Contact wells on a line

(a) A particle on the line has H = −d²/dx² − Σgᵢδ(x − xᵢ) (ħ²/2m = 1), with g = (−1/2, 1) at the points 0, 1. Enclose the lowest energy E₀.
(b) As in (a), with g = (−1, 1).
(c) As in (a), with g = (−3/2, 1).

Bounds are rounded outwards (lower ones down, upper ones up). Gaps and percentages come from the rounded numbers as printed.

(a) At fixed values v on the wells, the least ∫(ψ′² + κ²ψ²) is κv·Mv. A stretch of length L adds coth κL to M's diagonal at both ends and −1/sinh κL between them, and a half-line adds 1. So E₀ ≥ −κ² exactly when κM − diag g ≥ 0, and as no off-diagonal entry is positive it is enough that κ(Mv)ᵢ ≥ gᵢvᵢ for one positive v. Rational e^κ makes M rational.

κ = ln(5/2) gives (coth, 1/sinh) = (29/21, 20/21) for L = 1. With v = (1, 1),
  (10/7) ln(5/2) ≥ −1/2, as (Mv)₁ = 50/21 − 20/21 = 10/7
  (10/7) ln(5/2) ≥ 1, as (Mv)₂ = −20/21 + 50/21 = 10/7
so E₀ ≥ −ln²(5/2) > −0.840.

κ = ln(8/5) gives (coth, 1/sinh) = (89/39, 80/39) for L = 1. With v = (1, 2),
  −(32/39) ln(8/5) ≥ −1/2, as (Mv)₁ = 128/39 − 160/39 = −32/39
  (176/39) ln(8/5) ≥ 2, as (Mv)₂ = −80/39 + 256/39 = 176/39
so E₀ ≥ −ln²(8/5) > −0.221.

κ = ln(3/2) gives (coth, 1/sinh) = (13/5, 12/5) for L = 1. Then v = (1, 2) has Mv = (−6/5, 24/5), and κv·Mv = (−6/5 + 48/5) ln(3/2) < −1/2 + 4 = Σgv². So E₀ ≤ −ln²(3/2) < −0.164.

So −0.221 ≤ E₀ ≤ −0.164, a gap of 32% of |E₀|. Numerically (uncertified) E₀ ≈ −0.1758. On the same scale the lower bounds −0.840 and −0.221 miss it by 378% and 26%, and the upper by 6.7%.

(b) κ = ln(5/2) gives (coth, 1/sinh) = (29/21, 20/21) for L = 1. With v = (1, 1),
  (10/7) ln(5/2) ≥ −1, as (Mv)₁ = 50/21 − 20/21 = 10/7
  (10/7) ln(5/2) ≥ 1, as (Mv)₂ = −20/21 + 50/21 = 10/7
so E₀ ≥ −ln²(5/2) > −0.840.

κ = ln(3/2) gives (coth, 1/sinh) = (13/5, 12/5) for L = 1. With v = (2, 5),
  −(24/5) ln(3/2) ≥ −2, as (Mv)₁ = 36/5 − 12 = −24/5
  (66/5) ln(3/2) ≥ 5, as (Mv)₂ = −24/5 + 18 = 66/5
so E₀ ≥ −ln²(3/2) > −0.165.

κ = ln(7/5) gives (coth, 1/sinh) = (37/12, 35/12) for L = 1. Then v = (1, 2) has Mv = (−7/4, 21/4), and κv·Mv = (−7/4 + 21/2) ln(7/5) < −1 + 4 = Σgv². So E₀ ≤ −ln²(7/5) < −0.113.

So −0.165 ≤ E₀ ≤ −0.113, a gap of 41% of |E₀|. Numerically (uncertified) E₀ ≈ −0.1276. On the same scale the lower bounds −0.840 and −0.165 miss it by 558% and 29%, and the upper by 11%.

(c) κ = ln(5/2) gives (coth, 1/sinh) = (29/21, 20/21) for L = 1. With v = (1, 1),
  (10/7) ln(5/2) ≥ −3/2, as (Mv)₁ = 50/21 − 20/21 = 10/7
  (10/7) ln(5/2) ≥ 1, as (Mv)₂ = −20/21 + 50/21 = 10/7
so E₀ ≥ −ln²(5/2) > −0.8396.

κ = ln(7/5) gives (coth, 1/sinh) = (37/12, 35/12) for L = 1. With v = (3, 8),
  −(133/12) ln(7/5) ≥ −9/2, as (Mv)₁ = 49/4 − 70/3 = −133/12
  (287/12) ln(7/5) ≥ 8, as (Mv)₂ = −35/4 + 98/3 = 287/12
so E₀ ≥ −ln²(7/5) > −0.1133.

κ = ln(4/3) gives (coth, 1/sinh) = (25/7, 24/7) for L = 1. Then v = (1, 3) has Mv = (−40/7, 72/7), and κv·Mv = (−40/7 + 216/7) ln(4/3) < −3/2 + 9 = Σgv². So E₀ ≤ −ln²(4/3) < −0.0827.

So −0.1133 ≤ E₀ ≤ −0.0827, a gap of 32% of |E₀|. Numerically (uncertified) E₀ ≈ −0.09566. On the same scale the lower bounds −0.8396 and −0.1133 miss it by 778% and 18%, and the upper by 14%.